Diamagnetism and the Landau bound combined

(a) A particle in the plane has H = Π² + V, where Π = p − A and ħ = 2m = 1. The field curl A is B = 8r² − 2, and V = r⁴/2 − 4r². Enclose its lowest energy E₀ over all angular momenta.
(b) As in (a), with V = r⁴ − 4r².
(c) As in (a), with V = 3r⁴ − 4r².

Bounds are rounded outwards (lower ones down, upper ones up). Gaps and percentages come from the rounded numbers as printed.

(a) As [Π₁, Π₂] = iB, Π² − B is a square. By the diamagnetic inequality also Π² ≥ div W − W² for any radial field W, with div W = W′ + W/r. Mixing them in shares θ and 1 − θ gives H ≥ U = V + θB + (1 − θ)(div W − W²).

θ = 1 has U = r⁴/2 + 4r² − 2, and so E₀ ≥ −2.

θ = 0 with W = 2r²/3 − r has
  U = r⁴/2 − 4r² + (−4r⁴/9 + 4r³/3 − r² + 2r − 2) = r⁴/18 + 4r³/3 − 5r² + 2r − 2
  U + 13/2 = r⁴/18 + 4r³/3 − 5r² + 2r + 9/2 = r(r − 2)²(r/18 + 14/9) + (r − 19/9)² + 7/162 ≥ 0
so E₀ ≥ −13/2 = −6.5.

θ = 2/3 with W = r²/6 + 7r/3 has
  U = r⁴/2 − 4r² + (2/3)(8r² − 2) + (1/3)(−r⁴/36 − 7r³/9 − 49r²/9 + r/2 + 14/3) = 53r⁴/108 − 7r³/27 − 13r²/27 + r/6 + 2/9
  U − 1/24 = (r − 1)²(53r²/108 + 13r/18 + 1/12) + (7/18)(r − 1/2)² ≥ 0
so E₀ ≥ 1/24 > 0.04.

Upper bound. Take A azimuthal, of size 2r³ − r. Radial states see the potential 4r⁶ − 7r⁴/2 − 3r². Take ψ = (1 + 3r²)φ with φ = e^(−2r²), so that ψ′/φ = 2r − 12r³. Averaging over the normalized φ², ⟨rⁿ⁺²⟩/⟨rⁿ⟩ = (n + 2)/8, so ⟨r²⟩ = 1/4, ⟨r⁴⟩ = 1/8, ⟨r⁶⟩ = 3/32, ⟨r⁸⟩ = 3/32 and ⟨r¹⁰⟩ = 15/128. Then
  norm = ⟨9r⁴ + 6r² + 1⟩ = 9/8 + 3/2 + 1 = 29/8
  kinetic = ⟨144r⁶ − 48r⁴ + 4r²⟩ = 27/2 − 6 + 1 = 17/2
  potential = ⟨36r¹⁰ − 15r⁸/2 − 44r⁶ − 43r⁴/2 − 3r²⟩ = 135/32 − 45/64 − 33/8 − 43/16 − 3/4 = −259/64
and E₀ ≤ (17/2 − 259/64)/(29/8) = 285/232 < 1.23.

So 0.04 ≤ E₀ ≤ 1.23, a gap of 39% of ⟨Π²⟩ (3.07). Numerically (uncertified) E₀ ≈ 1.043. On the same scale the lower bounds −2.00, −6.50 and 0.04 miss it by 99%, 246% and 33%, and the upper by 6.1%.

(b) θ = 1 has U = r⁴ + 4r² − 2, and so E₀ ≥ −2.

θ = 0 with W = r² − r has
  U = r⁴ − 4r² + (−r⁴ + 2r³ − r² + 3r − 2) = 2r³ − 5r² + 3r − 2
  U + 11/5 = 2r³ − 5r² + 3r + 1/5 = 2r(r − 13/10)² + (1/5)(r − 1)² + r/50 ≥ 0
so E₀ ≥ −11/5 = −2.2.

θ = 1/2 with W = r²/3 + 4r/3 has
  U = r⁴ − 4r² + (1/2)(8r² − 2) + (1/2)(−r⁴/9 − 8r³/9 − 16r²/9 + r + 8/3) = 17r⁴/18 − 4r³/9 − 8r²/9 + r/2 + 1/3
  U − 5/16 = 17r⁴/18 − 4r³/9 − 8r²/9 + r/2 + 1/48 = (r − 3/4)²(17r²/18 + 35r/36 + 1/27) + r²/864 + 5r/576 ≥ 0
so E₀ ≥ 5/16 > 0.31.

Upper bound. Take A azimuthal, of size 2r³ − r. Radial states see the potential 4r⁶ − 3r⁴ − 3r². Take ψ = (1 + 3r²)φ with φ = e^(−2r²), so that ψ′/φ = 2r − 12r³. Averaging over the normalized φ², ⟨rⁿ⁺²⟩/⟨rⁿ⟩ = (n + 2)/8, so ⟨r²⟩ = 1/4, ⟨r⁴⟩ = 1/8, ⟨r⁶⟩ = 3/32, ⟨r⁸⟩ = 3/32 and ⟨r¹⁰⟩ = 15/128. Then
  norm = ⟨9r⁴ + 6r² + 1⟩ = 9/8 + 3/2 + 1 = 29/8
  kinetic = ⟨144r⁶ − 48r⁴ + 4r²⟩ = 27/2 − 6 + 1 = 17/2
  potential = ⟨36r¹⁰ − 3r⁸ − 41r⁶ − 21r⁴ − 3r²⟩ = 135/32 − 9/32 − 123/32 − 21/8 − 3/4 = −105/32
and E₀ ≤ (17/2 − 105/32)/(29/8) = 167/116 < 1.44.

So 0.31 ≤ E₀ ≤ 1.44, a gap of 38% of ⟨Π²⟩ (2.99). Numerically (uncertified) E₀ ≈ 1.296. On the same scale the lower bounds −2.00, −2.20 and 0.31 miss it by 110%, 117% and 33%, and the upper by 4.8%.

(c) θ = 1 has U = 3r⁴ + 4r² − 2, and so E₀ ≥ −2.

θ = 0 with W = 4r²/3 + 1/8 has
  U = 3r⁴ − 4r² + (−16r⁴/9 − r²/3 + 4r − 1/64 + 1/(8r)) = 11r⁴/9 − 13r²/3 + 4r − 1/64 + 1/(8r)
  r(U − 9/10) = 11r⁵/9 − 13r³/3 + 4r² − 293r/320 + 1/8 = (r − 1)²[(8/9)(r − 3/8)² + 11r³/9 + 14r²/9] + 7r²/72 + r/960 ≥ 0
so E₀ ≥ 9/10 = 0.9.

θ = 1/4 with W = 11r²/6 + 1/3 has
  U = 3r⁴ − 4r² + (1/4)(8r² − 2) + (3/4)(−121r⁴/36 − 11r²/9 + 11r/2 − 1/9 + 1/(3r)) = 23r⁴/48 − 35r²/12 + 33r/8 − 7/12 + 1/(4r)
  r(U − 6/5) = 23r⁵/48 − 35r³/12 + 33r²/8 − 107r/60 + 1/4 = (r − 1/3)²[(r − 1)²(23r/48 + 761/864) + (343/864)(r − 13/7)²] + r²/648 + 149r/6480 ≥ 0
so E₀ ≥ 6/5 = 1.2.

Upper bound. Take A azimuthal, of size 2r³ − r. Radial states see the potential 4r⁶ − r⁴ − 3r². Take ψ = (1 + 2r²)φ with φ = e^(−2r²), so that ψ′/φ = −8r³. Averaging over the normalized φ², ⟨rⁿ⁺²⟩/⟨rⁿ⟩ = (n + 2)/8, so ⟨r²⟩ = 1/4, ⟨r⁴⟩ = 1/8, ⟨r⁶⟩ = 3/32, ⟨r⁸⟩ = 3/32 and ⟨r¹⁰⟩ = 15/128. Then
  norm = ⟨4r⁴ + 4r² + 1⟩ = 1/2 + 1 + 1 = 5/2
  kinetic = ⟨64r⁶⟩ = 6
  potential = ⟨16r¹⁰ + 12r⁸ − 12r⁶ − 13r⁴ − 3r²⟩ = 15/8 + 9/8 − 9/8 − 13/8 − 3/4 = −1/2
and E₀ ≤ (6 − 1/2)/(5/2) = 11/5 = 2.2.

So 1.20 ≤ E₀ ≤ 2.20, a gap of 34% of ⟨Π²⟩ (2.90). Numerically (uncertified) E₀ ≈ 2.134. On the same scale the lower bounds −2.00, 0.90 and 1.20 miss it by 143%, 43% and 32%, and the upper by 2.3%.